Ground state of a quantum graph with two independent loops and three Dirichlet ends

The wires are AB, AC, AD, CE, EG, EH, GH, BO, GO of length 1; BE, CF, HO of length 2. On each, the Hamiltonian is −d²/dx². At an end marked O, ψ = 0. At the vertices A to H, ψ is continuous and its outgoing slopes add up to zero. Bound the lowest level λ₁.

Bounds are rounded outwards (lower ones down, upper ones up), and the tabulated energies are rounded up. Gaps come from the printed bounds.

The total length is 15, and cutting AD or CF would isolate a part from O, so rearrangement onto an interval with one free end gives λ₁ ≥ π²/900 ≥ 0.0109.

The torsion function w solves −w″ = 1. Its vertex values, named after the vertices, obey Σ(own − neighbour's)/ℓ = Σℓ/2, summed over a vertex's wires, of lengths ℓ:

6A − 2B − 2C − 2D = 3
−2A + 5B − E = 4
−2A + 5C − 2E − F = 4
−2A + 2D = 1
−B − 2C + 7E − 2G − 2H = 5
−C + F = 2
−2E + 6G − 2H = 3
−2E − 2G + 5H = 4

So (A, B, C, D, E, F, G, H) = (1562, 1036, 1716, 1655, 1312, 2088, 871, 1022)/186.

wire | ℓ | w, with x from the first end | maximum | ∫w | ∫w²
AB | 1 | 781/93 − 433x/186 − x²/2 | 8.398 at A | 7.07 | 50.6
AC | 1 | 781/93 + 247x/186 − x²/2 | 286/31 at C | 8.90 | 79.2
AD | 1 | 781/93 + x − x²/2 | 8.898 at D | 8.73 | 76.3
BE | 2 | 518/93 + 54x/31 − x²/2 | 7.087 at x = 54/31 | 412/31 | 88.7
CE | 1 | 286/31 − 311x/186 − x²/2 | 286/31 at C | 8.22 | 68.0
CF | 2 | 286/31 + 2x − x²/2 | 348/31 at F | 21.12 | 223.7
EG | 1 | 656/93 − 58x/31 − x²/2 | 7.054 at E | 5.95 | 35.9
EH | 1 | 656/93 − 197x/186 − x²/2 | 7.054 at E | 6.36 | 40.6
GH | 1 | 871/186 + 122x/93 − x²/2 | 5.495 at H | 5.17 | 26.8
BO | 1 | 518/93 − 943x/186 − x²/2 | 5.570 at B | 2.87 | 10.8
GO | 1 | 871/186 − 389x/93 − x²/2 | 4.683 at G | 2.42 | 7.7
HO | 2 | 511/93 − 325x/186 − x²/2 | 5.495 at H | 191/31 | 24.1

For a positive function, the least value of −w″/w is a lower bound (Barta), so λ₁ ≥ 1/max w ≥ 0.08908. As a trial state, w gives λ₁ ≤ ∫w/∫w² ≈ 96.26/732.4, at most 0.1315.

A bound on λ₂ comes from the trace of the Green function. Between vertices it is the inverse R of the conductance matrix, and 186R has the lower triangle

A: 227
B: 109 131
C: 159 87 231
D: 227 109 159 413
E: 91 65 117 91 143
F: 159 87 231 159 117 603
G: 49 35 63 49 77 63 113
H: 56 40 72 56 88 72 76 140

Setting ψ = 0 at all vertices lowers no level, and reduces Σ1/λₙ by T = Σℓ(Rᵤᵤ + Rᵤᵥ + Rᵥᵥ)/3 = (467 + 617 + 867 + 678 + 491 + 2130 + 333 + 371 + 329 + 131 + 113 + 280)/558 = 2269/186. It leaves the lowest levels π²/4 and π²/4. So 1/λ₁ ≤ T + 4/π², or λ₁ ≥ 0.07933, and 1/λ₂ ≤ T + 8/π² − 1/0.1315, or λ₂ ≥ 0.185.

The energy of w is 96.26/732.4 ≈ 0.1314, and its variance is 15/732.4 − 0.1314² ≈ 0.00321. Temple's bound is 0.1314 − 0.00321/(0.185 − 0.1314), so λ₁ ≥ 0.0715, no better than Barta's 0.08908. Each further step solves −v″ = w and replaces w by v. The table gives its energy and variance, and Temple's bound both with λ₂ ≥ 0.185 and with λ₂ ≥ 0.522, which an exact count of levels proves.

step | upper | variance | lower, with 0.185 | with 0.522 | smaller gap/upper | time so far
1 | 0.1315 | 0.00321 | 0.0715 | 0.1232 | 6.3% | <1 ms
2 | 0.12793 | 8.1×10⁻⁵ | 0.12651 | 0.12772 | 0.16% | 2 ms
3 | 0.1277421 | 4.6×10⁻⁶ | 0.127661 | 0.127730 | 0.0095% | 4 ms
4 | 0.127731205 | 2.72×10⁻⁷ | 0.12772645 | 0.12773051 | 0.00054% | 6 ms